A wire network of nine cells at flux 3/8 per square

· 1 2 3
4 5 6 ·
7 8 9 9

Equal digits mark the unit squares of one cell, and thin wires follow the cells' outlines. With f = 3/8 flux quanta per square, bound the lowest eigenvalue λ of (−i d/ds − a)², where a is the vector potential along a wire and junctions are Kirchhoff. In a superconductor, λ sets the Little–Parks shift of Tc.

Bounds are rounded outwards (lower ones down, upper ones up). Percentages come from the printed bounds.

From the picture's lower left corner, the junctions are at A(2, 3), B(3, 3), C(1, 2), D(2, 2), E(3, 2), F(0, 1), G(1, 1), H(2, 1), I(3, 1), J(1, 0), K(2, 0). A ring of length P whose flux is δ from an integer costs at least (2πδ/P)². Share out each wire's kinetic energy among rings:

cells enclosed | wires | P | flux | level | share | share×level ≥
1 | AC AD CD | 4 | 3/8 | 9π²/256 | 1/2 | 0.1734
2 | AB AD BE DE | 4 | 3/8 | 9π²/256 | 1/4 | 0.0867
3 | BE BE′ | 4 | 3/8 | 9π²/256 | 1/2 | 0.1734
4 | CF CG FG | 4 | 3/8 | 9π²/256 | 1/2 | 0.1734
6 | DE DH EI HI | 4 | 3/8 | 9π²/256 | 1/4 | 0.0867
7 | FG FJ GJ | 4 | 3/8 | 9π²/256 | 1/4 | 0.0867
8 | GH GJ HK JK | 4 | 3/8 | 9π²/256 | 1/4 | 0.0867
2, 6, 9 | AB AD BE DH EI HK IK | 10 | 3/2 | π²/100 | 1/4 | 0.0246
5, 6, 9 | CD CG DE EI GH HK IK | 10 | 3/2 | π²/100 | 1/4 | 0.0246
6, 8, 9 | DE DH EI GH GJ IK JK | 10 | 3/2 | π²/100 | 1/4 | 0.0246
7, 8, 9 | FG FJ GH HI IK JK | 10 | 3/2 | π²/100 | 1/4 | 0.0246

No wire's shares may exceed 1 in all, and each wire collects share×level from every ring through it. The phase θ is for later.

wire | cells beside it | ℓ | θ = 2πf∫x dy | share used | cost per probability
AB | 2 | 1 | 0 | 1/2 | 0.0867 + 0.0246 = 0.1113
AC | 1 | 2 | −3π/4 | 1/2 | 0.1734
AD | 1, 2 | 1 | −3π/2 | 1 | 0.1734 + 0.0867 + 0.0246 = 0.2847
BE | 2, 3 | 1 | −9π/4 | 1 | 0.0867 + 0.1734 + 0.0246 = 0.2847
BE′ | 3 | 3 | −3π | 1/2 | 0.1734
CD | 1, 5 | 1 | 0 | 3/4 | 0.1734 + 0.0246 = 0.1980
CF | 4 | 2 | 0 | 1/2 | 0.1734
CG | 4, 5 | 1 | −3π/4 | 3/4 | 0.1734 + 0.0246 = 0.1980
DE | 2, 6 | 1 | 0 | 1 | 0.0867 + 0.0867 + 0.0246 + 0.0246 = 0.2226
DH | 5, 6 | 1 | −3π/2 | 3/4 | 0.0867 + 0.0246 + 0.0246 = 0.1359
EI | 6 | 1 | −9π/4 | 1 | 0.0867 + 0.0246 + 0.0246 + 0.0246 = 0.1605
FG | 4, 7 | 1 | 0 | 1 | 0.1734 + 0.0867 + 0.0246 = 0.2847
FJ | 7 | 2 | 0 | 1/2 | 0.0867 + 0.0246 = 0.1113
GH | 5, 8 | 1 | 0 | 1 | 0.0867 + 0.0246 + 0.0246 + 0.0246 = 0.1605
GJ | 7, 8 | 1 | −3π/4 | 3/4 | 0.0867 + 0.0867 + 0.0246 = 0.1980
HI | 6, 9 | 1 | 0 | 1/2 | 0.0867 + 0.0246 = 0.1113
HK | 8, 9 | 1 | −3π/2 | 3/4 | 0.0867 + 0.0246 + 0.0246 = 0.1359
IK | 9 | 4 | −3π | 1 | 0.0246 + 0.0246 + 0.0246 + 0.0246 = 0.0984
JK | 8 | 1 | 0 | 3/4 | 0.0867 + 0.0246 + 0.0246 = 0.1359

The cheapest wire bounds the whole, so λ ≥ 0.0984, set by IK. From above, London's trial state has constant modulus. If its phase winds (0, 1, 0, 0, 1, 0, 1, 0, 1) times around the cells, its loop currents 2πj obey Kirchhoff's equations, with lengths as resistances and winding − flux as the source:

4j₁ − j₂ − j₅ = −3/8
−j₁ + 4j₂ − j₃ − j₆ = 1 − 3/8
−j₂ + 4j₃ = −3/8
4j₄ − j₅ − j₇ = −3/8
−j₁ − j₄ + 4j₅ − j₆ − j₈ = 1 − 3/8
−j₂ − j₅ + 4j₆ − j₉ = −3/8
−j₄ + 4j₇ − j₈ = 1 − 3/8
−j₅ − j₇ + 4j₈ − j₉ = −3/8
−j₆ − j₈ + 6j₉ = 1 − 3/4

Thus j ≈ (−0.02755, 0.12939, −0.06140, −0.02316, 0.13543, −0.01849, 0.14693, −0.01410, 0.03624), and Σj×(right side) ≈ 0.32067. Times 4π², over the total length 27, this gives λ ≤ 0.4689. The windings (0, 1, 0, 0, 1, 0, 0, 0, 1) give the next-lowest value, 0.4702.

Solving on each wire gives an exact count. The levels below k² number Σ⌊kℓ/π⌋ plus the negative pivots of the Hermitian matrix with diagonal Σ cot kℓ and off-diagonals −Σexp(iθ)/sin kℓ.

Here every kℓ is below π, so only the pivots count.

k | pivots, A to K | count
0.5079 | 4.21, 2.64, 4.38, 5.22, 4.09, 2.68, 5.05, 5.66, 1.45, 3.20, 0.0023 | 0
0.508 | 4.21, 2.64, 4.38, 5.22, 4.09, 2.68, 5.05, 5.65, 1.45, 3.20, −0.00039 | 1

The count gives 0.25796 ≤ λ ≤ 0.25807. The rings reach 38% of that upper bound, and London's exceeds it by 82%.

The three methods at this and other fields:

flux f | rings' bound, best shares | λ | London's bound | windings
1/16 | 0.0241 | 0.0393 to 0.0394 | 0.0398 | (0, 0, 0, 0, 0, 0, 0, 0, 0)
1/8 | 0.0715 | 0.149 to 0.150 | 0.160 | (0, 0, 0, 0, 0, 0, 0, 0, 0)
3/16 | 0.112 | 0.239 to 0.240 | 0.299 | (0, 0, 0, 0, 0, 0, 0, 0, 1)
1/4 | 0.164 | 0.274 to 0.275 | 0.375 | (0, 0, 0, 0, 1, 0, 0, 0, 1)
3/8 | 0.0986 | 0.25796 to 0.25807 | 0.469 | (0, 1, 0, 0, 1, 0, 1, 0, 1)
1/2 | 0.154 | 0.239 to 0.240 | 0.504 | (0, 1, 0, 0, 1, 0, 1, 0, 1)